Consistent marginals for the spin-½ Heisenberg chain with off-diagonal exchange

Each site n ∈ ℤ has a spin Sₙ of length ½ (ħ = 1), and

H = Σₙ [Sₙ·Sₙ₊₁ + SᶻₙSˣₙ₊₁ + SˣₙSᶻₙ₊₁].

Bound the ground-state energy per site, e, by requiring a cluster's density matrix to look translation invariant.

Gaps and percentages come from the printed, rounded numbers, unless stated otherwise.

On S₁…S₄, sharing each term equally among its copies gives

K = (1/3) (S₁·S₂ + S₂·S₃ + S₃·S₄ + Sᶻ₁Sˣ₂ + Sˣ₁Sᶻ₂ + Sᶻ₂Sˣ₃ + Sˣ₂Sᶻ₃ + Sᶻ₃Sˣ₄ + Sˣ₃Sᶻ₄),

whose translates add up to H. The lowest of the 16 levels of K is −0.5793. The lowest is a root of 2304λ⁴ − 800λ² + 9. So e ≥ −0.5793 (bounds are verified and rounded outwards). Averaged over translations, the true state has the same reduced density matrix (marginal) on S₁S₂S₃ and S₂S₃S₄, and minimizing ⟨K⟩ under that condition raises the bound to −0.5591. To see what matters, each row below requires one more operator to have the same mean on all its copies in the cluster. Each was picked for its gain and simplicity, from up to 13 tried at that step.

operator | copies' means in the previous optimal density matrix | e ≥ | part of the full gain so far
Sₙ·Sₙ₊₁ | −0.59, −0.28, −0.59 | −0.5591 | 100%

The multipliers of these conditions add terms that cancel between translates. Rounded, they give the certificate

K′ = 0.25 S₁·S₂ + 0.5 S₂·S₃ + 0.25 S₃·S₄ + 0.25 (Sᶻ₁Sˣ₂ + Sˣ₁Sᶻ₂) + 0.5 (Sᶻ₂Sˣ₃ + Sˣ₂Sᶻ₃) + 0.25 (Sᶻ₃Sˣ₄ + Sˣ₃Sᶻ₄).

The lowest of the 16 levels of K′ is −√5/4 ≈ −0.55902. So e ≥ −0.5591.

On S₁…S₅, equal shares give −0.54723, and equal marginals on S₁…S₄ and S₂…S₅ give −0.53868.

operator | copies' means in the previous optimal density matrix | e ≥ | part of the full gain so far | lost if only this row is dropped (from unrounded values)
Sₙ·Sₙ₊₁ | −0.47, −0.34, −0.34, −0.47 | −0.54138 | 68% | 62%
SᶻₙSˣₙ₊₁ + SˣₙSᶻₙ₊₁ | −0.158, −0.147, −0.147, −0.158 | −0.53887 | 98% | 30%
SʸₙSʸₙ₊₂ | 0.027, 0.031, 0.027 | −0.53879 | 99% | 0.9%

Rounded, the multipliers of these conditions give

K″ = 0.14 S₁·S₂ + 0.36 S₂·S₃ + 0.36 S₃·S₄ + 0.14 S₄·S₅ + 0.06 (Sᶻ₁Sˣ₂ + Sˣ₁Sᶻ₂) + 0.44 (Sᶻ₂Sˣ₃ + Sˣ₂Sᶻ₃) + 0.44 (Sᶻ₃Sˣ₄ + Sˣ₃Sᶻ₄) + 0.06 (Sᶻ₄Sˣ₅ + Sˣ₄Sᶻ₅) − 0.02 Sʸ₁Sʸ₃ + 0.04 Sʸ₂Sʸ₄ − 0.02 Sʸ₃Sʸ₅.

The lowest of the 32 levels of K″ is −0.53886. So e ≥ −0.53886. The last row's −0.53879 uses the multipliers before rounding, and the full −0.53868 uses all the conditions, in separate certificates.

Matrix-product states of bond dimension χ give e ≤ −0.5312 (χ = 2) and −0.5317 (χ = 4 to 32). The best product state found has −0.5000, so the correlation energy is about 0.0317. The table's three lower bounds impose no condition, equal means for the terms of H, and equal marginals. The gap from the third to −0.5317 is given relative to the correlation energy.

cluster | states | no condition | terms of H | marginals | gap | time
S₁S₂ | 4 | −0.75 | −0.75 | −0.75 | 689% | 0.01 s
S₁S₂S₃ | 8 | −0.5591 | −0.5591 | −0.5591 | 86% | 0.01 s
S₁…S₄ | 16 | −0.5793 | −0.5591 | −0.5591 | 86% | 0.02 s
S₁…S₅ | 32 | −0.54723 | −0.53887 | −0.53868 | 22% | 0.03 s
S₁…S₆ | 64 | −0.553 | −0.5388 | −0.53868 | 22% | 0.1 s
S₁…S₇ | 128 | −0.543 | −0.5342 | −0.5340 | 7.3% | 2 s

Hence −0.5340 ≤ e ≤ −0.5317. The lower bound comes from the marginals on S₁…S₇, by a separate certificate that is not printed. On S₁…S₇, operators outside H close 8% of the gap left at −0.5342.

uncertified mean | optimum on 4 spins | on 7 | trial state
Sₙ·Sₙ₊₁ | −0.435 | −0.370 | −0.359
SᶻₙSˣₙ₊₁ + SˣₙSᶻₙ₊₁ | −0.124 | −0.164 | −0.173

The optimum has entropy under 0.01 bits on S₁…S₄ but 1.00 on S₁S₂S₃, a drop that no translation-invariant state can have. On S₁…S₇ the drop is 0.17 bits.

With coefficient g on O = SᶻₙSˣₙ₊₁ + SˣₙSᶻₙ₊₁, equal marginals within S₁…S₆ and freshly optimized trial states with χ ≤ 16 give:

g | e ≥ | e ≤ | product state | gap | ⟨O⟩ at the optimum | in the trial state
0.25 | −0.472 | −0.447 | −0.312 | 19% | −0.033 | −0.040
0.5 | −0.484 | −0.464 | −0.375 | 22% | −0.069 | −0.091
1 | −0.53868 | −0.5317 | −0.5000 | 22% | −0.152 | −0.173
1.5 | −0.63227 | −0.63153 | −0.62500 | 11% | −0.217 | −0.221
2 | −0.750001 | −0.749999 | −0.750000 | too little correlation energy | −0.250 | −0.250